Two electrons and a fixed charge of −2 in a trap, lowest ³S state: a lower bound from the local energy, built term by term

Electrons 1 and 2 move around a fixed centre of charge −2. Their distances from it are a and b, and from each other u, and ∇ acts on the coordinates of both. A harmonic trap of frequency 1.5 pulls both towards the centre. E is the lowest level with orbital angular momentum 0 whose spatial wave function is antisymmetric in 1 and 2. In atomic units
  H = −∇²/2 + V, with V = 2/a + 2/b + 1/u + 9a²/8 + 9b²/8.
A large variational calculation gives E ≈ 12.42379 (computed). The task is to prove a lower bound without a basis set.

Use Hylleraas's coordinates s = a + b, t = a − b and u. Let p = ab, and let c = (a² + b² − u²)/(2ab) be the cosine of the angle at the centre. So V = 1/u + 2s/p + 9s²/16 + 9t²/16, and the configurations are |t| ≤ u ≤ s. The lowest state is unique and has no nodes beyond those that its symmetry forces, so it is χ times a function of s, t and u that is even in t, where χ = st. As ∇²χ = 0, ∇²(χf) = χΔf, where Δf = ∇²f + 2∇χ·∇f/χ. Then
  |∇s|² = 2, |∇t|² = 2, |∇u|² = 2, ∇s·∇t = 0, ∇s·∇u = s(1 − c)/u, ∇t·∇u = t(1 + c)/u, Δs = 4/s + 2s/p, Δt = 4/t − 2t/p, Δu = 8/u.

The local energy of φ = χ exp(−S) is
  W = Hφ/φ = V + ΔS/2 − |∇S|²/2.
For any state ψ of this form, integration by parts gives ⟨ψ|H − W|ψ⟩ = ∫|∇ψ − ψ∇φ/φ|²/2 ≥ 0, so E ≥ inf W (Barta's inequality). Here S must be finite inside the region. It may have cusps, but no kink across a surface, which would add a delta function to W. W is concave in the coefficients of S, so optimizing them is a convex problem with one constraint for each configuration, and only a few constraints are active. Adding a multiple of f to S changes W at the rate Δf/2 − ∇S·∇f. It can raise the best bound by at most its coefficient times the sum of these rates, weighted by the active constraints' Lagrange multipliers. Limits are for ε → 0⁺. Where W diverges, the constraint is that its leading coefficient is not negative, and the rates are those of that coefficient. The rates use the printed coefficients. Multipliers and optimized values are only computed. The multipliers add up to 1, apart from those where W diverges, and negligible ones are left out. “Proved” means that W ≥ the bound, with its denominators cleared, was verified rigorously for all configurations by Bernstein subdivision. Proved bounds are rounded down, and the gaps and their percentages come from the bounds and E as printed.

Start with S = αs + βu + γ(a² + b²), for which
  W = 2α/s + (4β + 1)/u + 6γ − β² + 2γa/s + 2γa/t + 2γb/s − 2γb/t + (α + 2)s/p + 9s²/16 + 9t²/16 − (α + γa + γb)² − (γa − γb)² − βs(1 − c)(α + γa + γb)/u − βt(1 + c)(γa − γb)/u.
With γ = 0.75, β = −0.1 and α = −0.5, E ≥ 11.62 is proved, which leaves a gap of 0.80 to the computed E.
At the optimum, the active constraints are:
  (1) s = 2.45, t = 0, u = 2.04 (113° apart as seen from the centre): multiplier 1
  (2) s = 1/ε, t = 0, u = 1/ε (both far away, in line on opposite sides of the centre): ε²W → 9/16 − γ², multiplier 2.7

Each new term comes from a scan of simple ones, with constants sized from the variational wave function. Every candidate in turn is added, with all the coefficients roughly optimized, and one is picked by how much of the gap it closes, with a penalty for a long Δf. The other candidates shown are sampled afterwards, favouring those that gain, but leaving out any that beat it or nearly tie. Pairs of the candidates shown are tried too, though some may be skipped. A pair is kept only if it looks clearly better than those tried that include the term picked and have no tiny coefficient. The search also tries dropping a term that it added earlier, or changing any constant in it. These tries are reported only when they are adopted.

Round 1. About 80 candidates are tried for a term δf, including these:
  f = 1/(20 + s + u), Δf = −4/(s(20 + s + u)²) − 8/(u(20 + s + u)²) − 2s/(p(20 + s + u)²) + 8/(20 + s + u)³ + 4s(1 − c)/(u(20 + s + u)³).
  f = t²/s, Δf = 12/s − 6t²/(sp).
  f = t²/u, Δf = −4t²(2 + c)/u³ + 12/u − 4t²/(up).
  f = ln(1 + s), Δf = 4/(s(1 + s)) + 2s/(p(1 + s)) − 2/(1 + s)².
With all the coefficients optimized again:
  f | rates at (1), (2) | weighted sum | best δ | bound
  1/(20 + s + u) | 0.00071, 0 | 0.00071 | 170 | 11.72
  t²/s | 2.4, 0 | 2.4 | 0.26 | 12.21
  t²/u | 2.9, 0 | 2.9 | 0.16 | 11.95
  ln(1 + s) | −0.10, 0 | −0.1 | −1.3 | 11.74
Keep t²/s, so that S = αs + βu + γ(a² + b²) + δt²/s.
With δ = 0.26, γ = 0.75, β = −0.16 and α = −0.6, E ≥ 12.2 is proved, which leaves a gap of 0.22.
At the optimum, the active constraints are:
  (1) s = 2.68, t = 1.13, u = 1.98 (84° apart as seen from the centre): multiplier 1
  (2) s = 1/ε, t = 0, u = 1/ε (both far away, in line on opposite sides of the centre): ε²W → 9/16 − γ², multiplier 0.55

Round 2. About 70 candidates are tried for a term ηf, including these:
  f = u³/(10 + s)³, Δf = 36u/(10 + s)³ − 18su(1 − c)/(10 + s)⁴ − 12u³/(s(10 + s)⁴) − 6su³/(p(10 + s)⁴) + 24u³/(10 + s)⁵.
  f = t²/(3 + t²), Δf = 12/(3 + t²) − 4t²/(p(3 + t²)) − 28t²/(3 + t²)² + 4t⁴/(p(3 + t²)²) + 16t⁴/(3 + t²)³.
  f = u/(10 + s), Δf = 8/(u(10 + s)) − 2s(1 − c)/(u(10 + s)²) − 4u/(s(10 + s)²) − 2su/(p(10 + s)²) + 4u/(10 + s)³.
  f = ln(3 + s), Δf = 4/(s(3 + s)) + 2s/(p(3 + s)) − 2/(3 + s)².
  f = u²/(10 + s)², Δf = 20/(10 + s)² − 8s(1 − c)/(10 + s)³ − 8u²/(s(10 + s)³) − 4su²/(p(10 + s)³) + 12u²/(10 + s)⁴.
  f = 1/(20 + s + u).
  f = u²/(10 + s), Δf = 20/(10 + s) − 4s(1 − c)/(10 + s)² − 4u²/(s(10 + s)²) − 2su²/(p(10 + s)²) + 4u²/(10 + s)³.
The rates are left out, because not all their weighted sums are reliable.
With all the coefficients optimized again:
  f | best η | bound
  u³/(10 + s)³ | 2.0 | 12.219
  t²/(3 + t²) | −0.016 | 12.219
  u/(10 + s) | −5.8 | 12.243
  ln(3 + s) | −4.0 | 12.329
  u²/(10 + s)² | 0.85 | 12.219
  1/(20 + s + u) | 130 | 12.262
  u²/(10 + s) | 0.082 | 12.221
Keep ln(3 + s), so that S = αs + βu + γ(a² + b²) + δt²/s + η ln(3 + s).
With η = −4, δ = 0.266, γ = 0.74, β = −0.16 and α = 0.14, E ≥ 12.324 is proved, which leaves a gap of 0.10.
At the optimum, the active constraints are:
  (1) s = 2.88, t = 1.06, u = 1.86 (70° apart as seen from the centre): multiplier 0.5
  (2) s = 2.3, t = 1, u = 2.3 (in line on opposite sides of the centre): multiplier 0.43
  (3) s = 4.5, t = 2, u = 2 (in line on the same side of the centre): multiplier 0.07
  (4) s = ε + ε², t = ε, u = ε (both at the centre, in line on the same side of the centre): ε²W → 2α − 6δ + 2η/3 + 4, multiplier 0.03

Round 3. About 70 candidates are tried for a term ζf, including these:
  f = ln(5 + s + u), Δf = 4/(s(5 + s + u)) + 8/(u(5 + s + u)) + 2s/(p(5 + s + u)) − 4/(5 + s + u)² − 2s(1 − c)/(u(5 + s + u)²).
  f = t²u/s², Δf = 8t²(1 + c)/(s²u) + 12u/s² + 4t²u/s⁴ − 8t²u/(s²p).
  f = ln(0.2 + s − u), Δf = 4/(s(0.2 + s − u)) − 8/(u(0.2 + s − u)) + 2s/(p(0.2 + s − u)) − 4/(0.2 + s − u)² + 2s(1 − c)/(u(0.2 + s − u)²).
  f = su²/(10 + s² + t²).
With all the coefficients optimized again:
  f | rates at (1), (2), (3), (4) | weighted sum | best ζ | bound
  ln(5 + s + u) | −0.083, 0.086, −0.48, 0.4 | −0.026 | −1.0 | 12.343
  t²u/s² | 0.61, −0.21, 0.20, −8 | −0.011 | no gain (meaning under about 1% of what is left to gain)
  ln(0.2 + s − u) | −1.3, 6.4, −1.4, 10 | 2.3 | no gain
  su²/(10 + s² + t²) | 0.27, 0.47, −0.23, 0 | 0.32 | 0.10 | 12.352
Keep su²/(10 + s² + t²), so that S = αs + βu + γ(a² + b²) + δt²/s + η ln(3 + s) + ζsu²/(10 + s² + t²).
With ζ = 0.1, η = −4, δ = 0.26, γ = 0.744, β = −0.206 and α = 0.116, E ≥ 12.35 is proved, which leaves a gap of 0.074.
At the optimum, the active constraints are:
  (1) s = 2.79, t = 1.21, u = 2.59 (131° apart as seen from the centre): multiplier 0.52
  (2) s = 2.38, t = 0, u = 1.11 (56° apart as seen from the centre): multiplier 0.26
  (3) s = 2.76, t = 1.17, u = 2.44 (118° apart as seen from the centre): multiplier 0.21
  (4) s = 7.1, t = 4.8, u = 4.8 (in line on the same side of the centre): multiplier 0.01
  (5) s = ε + ε², t = ε, u = ε (both at the centre, in line on the same side of the centre): ε²W → 2α − 6δ + 2η/3 + 4, multiplier 0.066

Round 4. About 70 candidates are tried for a term κf, including these:
  f = t²/(1 + s)³, Δf = 12/(1 + s)³ − 4t²/(p(1 + s)³) − 12t²/(s(1 + s)⁴) − 6st²/(p(1 + s)⁴) + 24t²/(1 + s)⁵.
  f = t²/(3 + s)³, Δf = 12/(3 + s)³ − 4t²/(p(3 + s)³) − 12t²/(s(3 + s)⁴) − 6st²/(p(3 + s)⁴) + 24t²/(3 + s)⁵.
  f = u/(1 + s), Δf = 8/(u(1 + s)) − 2s(1 − c)/(u(1 + s)²) − 4u/(s(1 + s)²) − 2su/(p(1 + s)²) + 4u/(1 + s)³.
  f = t²/(2 + u²), Δf = 12/(2 + u²) − 4t²/(p(2 + u²)) − 4t²(7 + 2c)/(2 + u²)² + 16t²u²/(2 + u²)³.
With all the coefficients optimized again:
  f | rates at (1), (2), (3), (4), (5) | weighted sum | best κ | bound
  t²/(1 + s)³ | 0.0048, 0.16, 0.011, 0.0056, 0 | 0.046 | 0.40 | 12.363
  t²/(3 + s)³ | −0.0027, 0.039, −0.00064, −0.012, 0 | 0.0085 | 3.7 | 12.367
  u/(1 + s) | −0.25, 0.79, −0.20, −0.19, 0 | 0.032 | no gain
  t²/(2 + u²) | 0.015, 1.9, 0.028, −0.65, 0 | 0.50 | 0.035 | 12.361
Keep t²/(3 + s)³, so that S = αs + βu + γ(a² + b²) + δt²/s + η ln(3 + s) + ζsu²/(10 + s² + t²) + κt²/(3 + s)³.
With κ = 4, ζ = 0.13, η = −4.8, δ = 0.227, γ = 0.73, β = −0.222 and α = 0.281, E ≥ 12.364 is proved, which leaves a gap of 0.060.
At the optimum, the active constraints are:
  (1) s = 2.52, t = 1.11, u = 2.52 (in line on opposite sides of the centre): multiplier 0.817
  (2) s = 4.67, t = 0, u = 0.64 (16° apart as seen from the centre): multiplier 0.1
  (3) s = 2.2, t = 0.96, u = 2.02 (128° apart as seen from the centre): multiplier 0.04
  (4) s = 3.8, t = 0, u = 3.8 (in line on opposite sides of the centre): multiplier 0.04
  (5) s = 2.3, t = 0, u = 0.8 (41° apart as seen from the centre): multiplier 0.003
  (6) s = ε + ε², t = ε, u = ε (both at the centre, in line on the same side of the centre): ε²W → 2α − 6δ + 2η/3 + 4, multiplier 0.0094

Round 5. About 60 candidates are tried for a term νf, including these:
  f = u/(10 + s)², Δf = 8/(u(10 + s)²) − 4s(1 − c)/(u(10 + s)³) − 8u/(s(10 + s)³) − 4su/(p(10 + s)³) + 12u/(10 + s)⁴.
  f = t⁴/(1 + s)⁴, Δf = 40t²/(1 + s)⁴ − 8t⁴/(p(1 + s)⁴) − 16t⁴/(s(1 + s)⁵) − 8st⁴/(p(1 + s)⁵) + 40t⁴/(1 + s)⁶.
  f = t⁴/s³, Δf = 40t²/s³ + 12t⁴/s⁵ − 14t⁴/(s³p).
  f = u²/(1 + s)², Δf = 20/(1 + s)² − 8s(1 − c)/(1 + s)³ − 8u²/(s(1 + s)³) − 4su²/(p(1 + s)³) + 12u²/(1 + s)⁴.
  f = t²u/(1 + s)², Δf = 4t²(3 + c)/(u(1 + s)²) + 12u/(1 + s)² − 4t²u/(p(1 + s)²) + 4st²(c − 1)/(u(1 + s)³) − 8t²u/(s(1 + s)³) − 4st²u/(p(1 + s)³) + 12t²u/(1 + s)⁴.
  f = 1/(5 + s + u), Δf = −4/(s(5 + s + u)²) − 8/(u(5 + s + u)²) − 2s/(p(5 + s + u)²) + 8/(5 + s + u)³ + 4s(1 − c)/(u(5 + s + u)³).
  f = u/(10 + s).
With all the coefficients optimized again:
  f | rates at (1), (2), (3), (4), (5), (6) | weighted sum | best ν | bound
  u/(10 + s)² | −0.0066, 0.029, −0.0016, −0.011, 0.030, 0 | −0.0029 | −10 | 12.381
  t⁴/(1 + s)⁴ | 0.064, 0, 0.080, 0, 0, 0 | 0.055 | 0.43 | 12.384
  t⁴/s³ | 0.64, 0, 0.81, 0, 0, −14 | 0.42 | 0.037 | 12.378
  u²/(1 + s)² | −0.46, 0.31, −0.20, −0.40, 0.81, 0 | −0.37 | −0.060 | 12.374
  t²u/(1 + s)² | −0.25, 0.12, 0.014, 0.99, 0.44, 0 | −0.15 | −0.030 | 12.369
  1/(5 + s + u) | 0.0074, −0.0054, −0.015, 0.045, −0.070, −0.08 | 0.0057 | 1.4 | 12.373
  u/(10 + s) | −0.065, 0.41, 0.0092, −0.20, 0.37, 0 | −0.019 | −1.5 | 12.380
Keep t⁴/(1 + s)⁴, so that S = αs + βu + γ(a² + b²) + δt²/s + η ln(3 + s) + ζsu²/(10 + s² + t²) + κt²/(3 + s)³ + νt⁴/(1 + s)⁴.
With ν = 0.4, κ = 3.6, ζ = 0.1, η = −4.8, δ = 0.223, γ = 0.732, β = −0.199 and α = 0.278, E ≥ 12.382 is proved, which leaves a gap of 0.042.
At the optimum, the active constraints are:
  (1) s = 2.55, t = 1.38, u = 2.55 (in line on opposite sides of the centre): multiplier 0.53
  (2) s = 2.24, t = 0, u = 1.36 (75° apart as seen from the centre): multiplier 0.23
  (3) s = 3.25, t = 0, u = 3.25 (in line on opposite sides of the centre): multiplier 0.17
  (4) s = 4.9, t = 0, u = 1 (24° apart as seen from the centre): multiplier 0.07
  (5) s = ε + ε², t = ε, u = ε (both at the centre, in line on the same side of the centre): ε²W → 2α − 6δ + 2η/3 + 4, multiplier 0.0091

Round 6. About 18 candidates are tried for a term τf, including these:
  f = u²/(3 + s)², Δf = 20/(3 + s)² − 8s(1 − c)/(3 + s)³ − 8u²/(s(3 + s)³) − 4su²/(p(3 + s)³) + 12u²/(3 + s)⁴.
  f = u²/(1 + s), Δf = 20/(1 + s) − 4s(1 − c)/(1 + s)² − 4u²/(s(1 + s)²) − 2su²/(p(1 + s)²) + 4u²/(1 + s)³.
  f = t²/(1 + s)³.
  f = u²/(1 + s)².
  f = u/(3 + s)², Δf = 8/(u(3 + s)²) − 4s(1 − c)/(u(3 + s)³) − 8u/(s(3 + s)³) − 4su/(p(3 + s)³) + 12u/(3 + s)⁴.
With all the coefficients optimized again:
  f | rates at (1), (2), (3), (4), (5) | weighted sum | best τ | bound
  u²/(3 + s)² | −0.17, 0.22, −0.25, 0.15, 0 | −0.072 | −0.27 | 12.3956
  u²/(1 + s) | −1.2, 2.0, −2.6, 1.5, 0 | −0.51 | −0.039 | 12.3959
  t²/(1 + s)³ | −0.0940, 0.176, 0.0782, 0.0292, 0 | 0.0060 | 0.22 | 12.3851
  u²/(1 + s)² | −0.53, 0.53, −0.40, 0.28, 0 | −0.21 | −0.11 | 12.3964
  u/(3 + s)² | −0.052, 0.052, −0.018, 0.069, 0 | −0.014 | −0.84 | 12.3918
Keep u²/(1 + s)², so that S = αs + βu + γ(a² + b²) + δt²/s + η ln(3 + s) + ζsu²/(10 + s² + t²) + κt²/(3 + s)³ + νt⁴/(1 + s)⁴ + τu²/(1 + s)².
With τ = −0.1, ν = 0.43, κ = 5.2, ζ = 0.09, η = −5.1, δ = 0.21, γ = 0.7292, β = −0.173 and α = 0.3307, E ≥ 12.395 is proved, which leaves a gap of 0.029.

In all, S = 0.3307s − 0.173u + 0.7292(a² + b²) + 0.21t²/s − 5.1 ln(3 + s) + 0.09su²/(10 + s² + t²) + 5.2t²/(3 + s)³ + 0.43t⁴/(1 + s)⁴ − 0.1u²/(1 + s)²
gives E ≥ 12.395. The gap is 3.6% of the first one. Optimized, all the terms give 12.396, and leaving out one that was added earlier would give:
  without t²/s: 12.371
  without ln(3 + s): 12.275
  without su²/(10 + s² + t²): 12.375
  without t²/(3 + s)³: 12.358
  without t⁴/(1 + s)⁴: 12.374